The double occupancy of C2 in catechol from density matrices under an energy cap

Catechol, C₆H₆O₂, has the SMILES Oc1ccccc1O, whose order numbers its heavy atoms. It is held planar, with these (y, z) in Å: O1 (−1.27, −1.96), C2 (−0.63, −0.74), C3 (−1.28, 0.49), C4 (−0.52, 1.67), C5 (0.87, 1.60), C6 (1.52, 0.36), C7 (0.77, −0.81), O8 (1.40, −2.02), H on O1 (−2.23, −1.83), H on O8 (0.71, −2.71). The other hydrogens lie on the outer bisectors, with C–H = 1.09 Å. Ĥ is the Coulomb Hamiltonian of 10 π electrons (48 more are frozen) in 8 orbitals: π₁² π₂² π₃² π₄² π₅² of Hartree–Fock (RHF) in cc-pVDZ, and the 3 virtual π combinations closest to the STO-3G space. Its rounded integrals define a finite-basis problem, not the continuum one. Energies are in mEh, with totals counted from E(RHF) = −380.451 Eh. The Fock levels are π₁ −613 (41% on O1), π₂ −555 (51% on O8), π₃ −472 (23% on C4), π₄ −333, π₅ −303 (24% on C4), π₆ 236, π₇ 248 and π₈ 466. Percentages are uncertified weights of orbitals on atoms and, below, of vectors in excitations i → a of the RHF determinant (only the largest are listed).

ψ is the lowest of 1176 ¹A′ states (in Cs), and A is the double occupancy of C2, n↑n↓ in its atomic π orbital. Operators are projected on these states. Atomic orbitals are the valence STO-3G functions, projected on the active orbitals and Löwdin-orthogonalized. Enclose ⟨A⟩ in ψ by semidefinite programs over the 1108 elements of the one- and two-electron density matrices, given the electron number N, the spin S and an upper bound U on the energy. Bounds are rounded outwards. Widths are taken from the printed bounds; other table entries, intermediate steps and diagnostics use unrounded values.

On the ¹A′ states, verified factorizations give A₋ = 0 ≤ A ≤ A₊ = 1. Every state has ⟨O†O⟩ ≥ 0 for O ~ aa (D), a†a† (Q) and a†a (G), and ⟨O†O + OO†⟩ ≥ 0 for aaa (T1). For O ~ a†a that keep its spin and spatial symmetry, the eigenstate ψ also obeys 28 Brillouin equations ⟨[Ĥ, O]⟩ = 0 (B) and, being the lowest, stability, ⟨[O†, [Ĥ, O]]⟩ ≥ 0 (St). So ⟨A⟩ lies between the extremes of A over all density matrices that pass these tests and have ⟨Ĥ⟩ ≤ U; no gap is needed. With U = −66.32, from full CI, verified dual solutions give these intervals, whose widths are in units of 0.0581, the distance from RHF's 0.2672 to the uncertified true 0.2091:
conditions | largest block | seconds | energy ≥ | ⟨A⟩ | width
D and occupations ≤ 2 | 36 | 1.1 | −3663 | [A₋, 3.01] | 52
DQ | 36 | 2.9 | −289 | [A₋, 0.65] | 11
DQG | 64 | 3.1 | −78 | [0.10, 0.32] | 3.8
DQG + B | 64 | 3.2 | −78 | [0.15, 0.26] | 1.9
DQG + T1 | 168 | 9.2 | −68.8 | [0.15, 0.26] | 1.9
DQG + T1 + B | 168 | 9.6 | −68.8 | [0.183, 0.232] | 0.84

B removes 50% of the DQG width. It cannot raise the energy bound, since the relaxed set is closed under orbital rotations. T1 takes the distance from that bound to U from 11.68 to 2.48, for which a square-root law predicts a width of 0.22×√(2.48/11.68) ≈ 0.10; it is 0.11. Keeping occupations between 0 and 2, DQG + B gives [0.14, 0.27] without D, [0.12, 0.29] without Q and [A₋, 0.51] without G.

On states of this N and S, with the squares O†O sorted by O's spin, the DQG certificates read, with rounded multipliers, A − 0.10 ⪰ 0.00373(U − Ĥ) + squares, whose mean in ψ includes 31% from singlet D, 28% from singlet G and 24% from triplet G; and 0.32 − A ⪰ 0.00569(U − Ĥ) + squares, whose mean in ψ includes 41% from triplet G, 34% from singlet G and 9.9% from singlet D. DQG's extreme one-electron density matrices (uncertified) differ most in:
element | at the minimum | in ψ | at the maximum
π₅–π₇ | 0.075 | 0.005 | −0.081
π₁–π₇ | 0.058 | 0.001 | −0.056
π₅–π₆ | 0.047 | 0.0004 | −0.060
π₁–π₆ | −0.045 | 0.001 | 0.049
The minimum has |⟨[Ĥ, O]⟩| = 82 for the rotation of π₁ into π₇, and a violated doublet T1 condition, led by a(π₄) a(π₄) a(π₆). The maximum has |⟨[Ĥ, O]⟩| = 79 for the rotation of π₁ into π₇, and a violated doublet T1 condition, led by a(π₄) a(π₄) a(π₆).

Looser caps give these intervals, beside the extremes over genuine states under the same cap:
cap U | all ¹A′ states (uncertified) | DQG | DQG + B | DQG + B + St
none | – | [A₋, A₊] | [A₋, A₊] | [A₋, 0.81]
0 (RHF) | [0.02, 0.52] | [0.01, 0.54] | [0.08, 0.38] | [0.08, 0.37]
−62.5 (CISD) | [0.15, 0.28] | [0.09, 0.34] | [0.14, 0.27] | [0.14, 0.27]
−66.32 (full CI) | [0.2064, 0.2117] | [0.10, 0.32] | [0.15, 0.26] | [0.15, 0.26]

Under the RHF cap, DQG + B gives a narrower interval than perfect knowledge of which density matrices belong to states would. With no cap, B and St leave 81% of DQG's interval, and B alone 100%. The RHF value, 0.2672, is first excluded by DQG + B, and DQG + T1 + B proves that correlation in this space lowers ⟨A⟩ by 0.035 to 0.085.